A one-dimensional mixture of four Bose gases with contact repulsion

Spinless particles fill an infinite line, with ħ = 1, total density 1 and pair potentials λc δ(x − x′). We bound the ground-state energy per particle, E, at λ = 0.05, 0.2, 1 and 10.

Species | Density | Mass | c with A | c with B | c with C | c with D
A (boson) | 0.3 | 1 | 3 | 2 | 0 | 3
B (boson) | 0.3 | 4 | 2 | 8 | 2 | 3
C (boson) | 0.3 | 1 | 0 | 2 | 2 | 1
D (boson) | 0.1 | 0.5 | 3 | 3 | 1 | 5

Bounds on E and e(γ) are rounded outwards (lower ones down, upper ones up). Gaps come from the printed numbers.

A Lieb–Liniger gas of density n, inverse mass μ and coupling g has the energy density μn³e(γ)/2, with γ = g/(μn). Here e rises from γ at weak coupling to π²/3, and is enclosed from its integral equation, at the unrounded γ. The lowest state of any symmetry is bosonic, so this is a lower bound for any set of species that share μ and g. Split H into such pieces, where the μ's of those that hold a species add to at most its 1/mass, and the g's of those that hold a pair to at most its λc. The pieces' energies add to a lower bound.

λ | Piece | n | μ | g | γ | e(γ) ≥ | Energy
0.05 | ABD | 0.7 | 0.12 | 0.1 | 1.19 | 0.7290 | 0.01500
0.05 | BCD | 0.7 | 0.061 | 0.05 | 1.17 | 0.7201 | 0.00753
0.05 | AD | 0.4 | 0.88 | 0.05 | 0.142 | 0.1206 | 0.00340
0.05 | BC | 0.6 | 0.047 | 0.05 | 1.77 | 0.9686 | 0.00492
0.05 | B | 0.3 | 0.022 | 0.2 | 30.3 | 2.896 | 0.00086
0.05 | D | 0.1 | 0.939 | 0.05 | 0.532 | 0.3857 | 0.00018
So E ≥ 0.0318.
0.2 | ABD | 0.7 | 0.16 | 0.4 | 3.57 | 1.491 | 0.0409
0.2 | BCD | 0.7 | 0.081 | 0.2 | 3.53 | 1.481 | 0.0206
0.2 | AD | 0.4 | 0.837 | 0.2 | 0.597 | 0.4242 | 0.0114
0.2 | BC | 0.6 | 0.0056 | 0.019 | 5.65 | 1.870 | 0.0011
0.2 | B | 0.3 | 0.0034 | 0.981 | 962 | 3.276 | 0.0002
0.2 | C | 0.3 | 0.9134 | 0.181 | 0.661 | 0.4605 | 0.0057
0.2 | D | 0.1 | 0.922 | 0.2 | 2.17 | 1.107 | 0.0005
So E ≥ 0.080. Unused coupling: BC 0.181.
1 | ABD | 0.7 | 0.25 | 1.84 | 10.5 | 2.345 | 0.1005
1 | AD | 0.4 | 0.75 | 1.16 | 3.87 | 1.556 | 0.0373
1 | CD | 0.4 | 0.67 | 1 | 3.73 | 1.527 | 0.0327
1 | C | 0.3 | 0.33 | 1 | 10.1 | 2.317 | 0.0103
1 | D | 0.1 | 0.33 | 1 | 30.3 | 2.896 | 0.0005
So E ≥ 0.181. Unused coupling: AB 0.16, BB 6.16, BC 2, BD 1.16.
10 | ABD | 0.7 | 0.25 | 15 | 85.7 | 3.141 | 0.1347
10 | AD | 0.4 | 0.75 | 14.6 | 48.7 | 3.035 | 0.0728
10 | CD | 0.4 | 1 | 10 | 25.0 | 2.823 | 0.0903
So E ≥ 0.297. Unused coupling: AA 0.4, AB 5, AD 0.4, BB 65, BC 20, BD 15, CC 10, DD 10.4.

From above, a group of species shares one Lieb–Liniger wavefunction, with μ averaged over its particles and g over its pairs. Groups that overlap are independent, and add the mean field λc n n′ for each two of their species. Separate domains divide the line; n is then the density inside one, and its energy is weighted by its share.

λ | Group | Domain (share) | n | μ | g | γ | e(γ) ≤ | Energy
0.05 | AD | 1 (1) | 0.4 | 1.25 | 5/32 | 0.313 | 0.2447 | 0.00979
0.05 | B | 1 (1) | 0.3 | 0.25 | 0.4 | 5.33 | 1.823 | 0.00615
0.05 | C | 1 (1) | 0.3 | 1 | 0.1 | 0.333 | 0.2589 | 0.00350
Mean field adds 0.02400, so E ≤ 0.0435.
0.2 | A | 1 (0.47) | 30/47 | 1 | 0.6 | 0.940 | 0.6095 | 0.0372
0.2 | C | 1 (0.47) | 30/47 | 1 | 0.4 | 0.627 | 0.4413 | 0.0270
0.2 | B | 2 (0.53) | 30/53 | 0.25 | 1.6 | 11.3 | 2.396 | 0.0288
0.2 | D | 2 (0.53) | 10/53 | 2 | 1 | 2.65 | 1.256 | 0.0045
Mean field adds 0.0340, so E ≤ 0.132.
1 | A | 1 (0.5) | 0.6 | 1 | 3 | 5.00 | 1.769 | 0.0955
1 | C | 1 (0.5) | 0.6 | 1 | 2 | 3.33 | 1.436 | 0.0775
1 | B | 2 (0.33) | 10/11 | 0.25 | 8 | 35.2 | 2.947 | 0.0913
1 | D | 3 (0.17) | 10/17 | 2 | 5 | 4.25 | 1.635 | 0.0566
So E ≤ 0.321.
10 | A | 1 (0.54) | 5/9 | 1 | 30 | 54.0 | 3.060 | 0.1417
10 | C | 1 (0.54) | 5/9 | 1 | 20 | 36.0 | 2.954 | 0.1368
10 | B | 2 (0.28) | 15/14 | 0.25 | 80 | 299 | 3.247 | 0.1398
10 | D | 3 (0.18) | 5/9 | 2 | 50 | 45.0 | 3.017 | 0.0931
So E ≤ 0.512.

Method | λ = 0.05 | λ = 0.2 | λ = 1 | λ = 10
E ≥, pieces of one species (0.03 s per λ) | 0.0153 | 0.035 | 0.071 | 0.098
E ≥, pieces of up to two species (0.09 s) | 0.0271 | 0.066 | 0.158 | 0.254
E ≥, pieces of up to three species (0.1 s) | 0.0318 | 0.080 | 0.181 | 0.297
E ≥, pieces of up to four species (0.1 s) | 0.0318 | 0.080 | 0.181 | 0.297
E ≤, all independent | 0.0439 | 0.150 | 0.642 | 5.799
E ≤, one group | 0.0504 | 0.171 | 0.556 | 1.249
E ≤, all apart | 0.0723 | 0.213 | 0.575 | 1.124
E ≤, best grouping | 0.0435 | 0.132 | 0.321 | 0.512
best gap/upper bound | 27% | 39% | 44% | 42%